Two bosons in a double well, in one dimension

Two bosons (ħ = m = 1) move in the continuum on the whole line, in the potential v(x) = −3/cosh²((x + 1.5)/0.75) − 3.5/cosh²((x − 1.5)/0.75). They have the Rydberg-dressed repulsion w(r) = 2/[1 + (r/2)⁶]. E is the lowest level, and E′ the second level.

Bounds, including those on v and orbital energies, are rounded outwards (lower ones down, upper ones up). Gaps come from the printed numbers.

Cutting the line at ±12 with Neumann conditions can only lower E, and v ≥ −0.001 outside. With one or two particles out there, their repulsion dropped and the rest bounded as below, the energy is at least −2.139 − 0.001 = −2.140 or −2 × 0.001 = −0.002. So a lower bound for |x| < 12 holds on the whole line, up to −2.140.

Inside the cuts, orbitals 1 to 6 have energies of at least −2.139, −1.763, −0.349, −0.033, 0.013, 0.027. Dropping w gives E ≥ −2 × 2.139 = −4.278.

A preliminary trial state gives E ≤ −3.62. Bazley's inequality w ≥ P[P(w + c)⁻¹P]⁻¹P − c holds for any projection P and shift c > 0. If P keeps the orbital products with energy under the cutoff −3.62 + c, all others stay at or above −3.62, and a finite matrix gives the bound. For the orbitals (1,1) alone, ⟨w⟩ ≈ 1.933 would become 1/0.5641 − 0.05 ≈ 1.723 at c = 0.05. The cutoff −3.57 keeps (1,1) and (1,2), where 1/(w + 0.05) ≈ [[0.564, −0.518], [−0.518, 5.390]]. From unrounded entries and orbital energies, H becomes [[−2.3833, 0.1867], [0.1867, −3.7476]], which gives −3.773. The best trial state's main configurations in the first eight orbitals have these uncertified weights.
orbitals | energy | in that matrix's lowest state | in the best trial state (hard-wall orbitals)
(1,2) | −2.139 − 1.763 = −3.902 | 0.9823 | 0.9373
(1,1) | −2 × 2.139 = −4.278 | 0.0177 | 0.0217
(2,2) | −2 × 1.763 = −3.526 | left out | 0.0145
(1,3) | −2.139 − 0.349 = −2.488 | left out | 0.0121
(2,3) | −1.763 − 0.349 = −2.112 | left out | 0.0070
(1,4) | −2.139 − 0.033 = −2.172 | left out | 0.0025
(1,6) | −2.139 + 0.027 = −2.112 | left out | 0.0007
all others | – | under 0.0005 | 0.0042

Rayleigh–Ritz with walls at ±12 gives upper bounds, and gaps are relative to w's effect, 0.651.
c | cutoff | Neumann states | lower | upper | gap | time
0.05 | −3.57 | 2 | −3.78 | −3.53 | 38% | 40 ms
1.5 | −2.12 | 6 | −3.635 | −3.595 | 6.1% | 30 ms
3 | −0.62 | 29 | −3.6282 | −3.6234 | 0.74% | 40 ms
5 | 1.38 | 114 | −3.62707 | −3.62610 | 0.15% | 60 ms
10 | 6.38 | 355 | −3.626863 | −3.626765 | 0.015% | 0.16 s
30 | 26.38 | 1292 | −3.6268450 | −3.6268418 | 0.00049% | 2.4 s
So −3.6268450 ≤ E ≤ −3.6268418. Removing one particle leaves one particle in [−2.13863, −2.13862], costing 1.4882118 to 1.4882250.

The same method encloses the other state.
state | bound without w (inside the cuts) | main orbitals and weight | lower | upper | minus E
second level | −3.902 | (1,1), 95% | −2.3343344 | −2.3343308 | [1.2925074, 1.2925142]

Other repulsions give:
w | E | E′ − E
0.2/[1 + (r/2)⁶] | [−4.08568, −4.08566] | [0.22416, 0.22419]
0.5/[1 + (r/2)⁶] | [−3.85170, −3.85169] | [0.09758, 0.09761]
1/[1 + (r/2)⁶] | [−3.75424, −3.75422] | [0.46185, 0.46189]
3/[1 + (r/2)⁶] | [−3.51991, −3.51988] | [1.37888, 1.41691]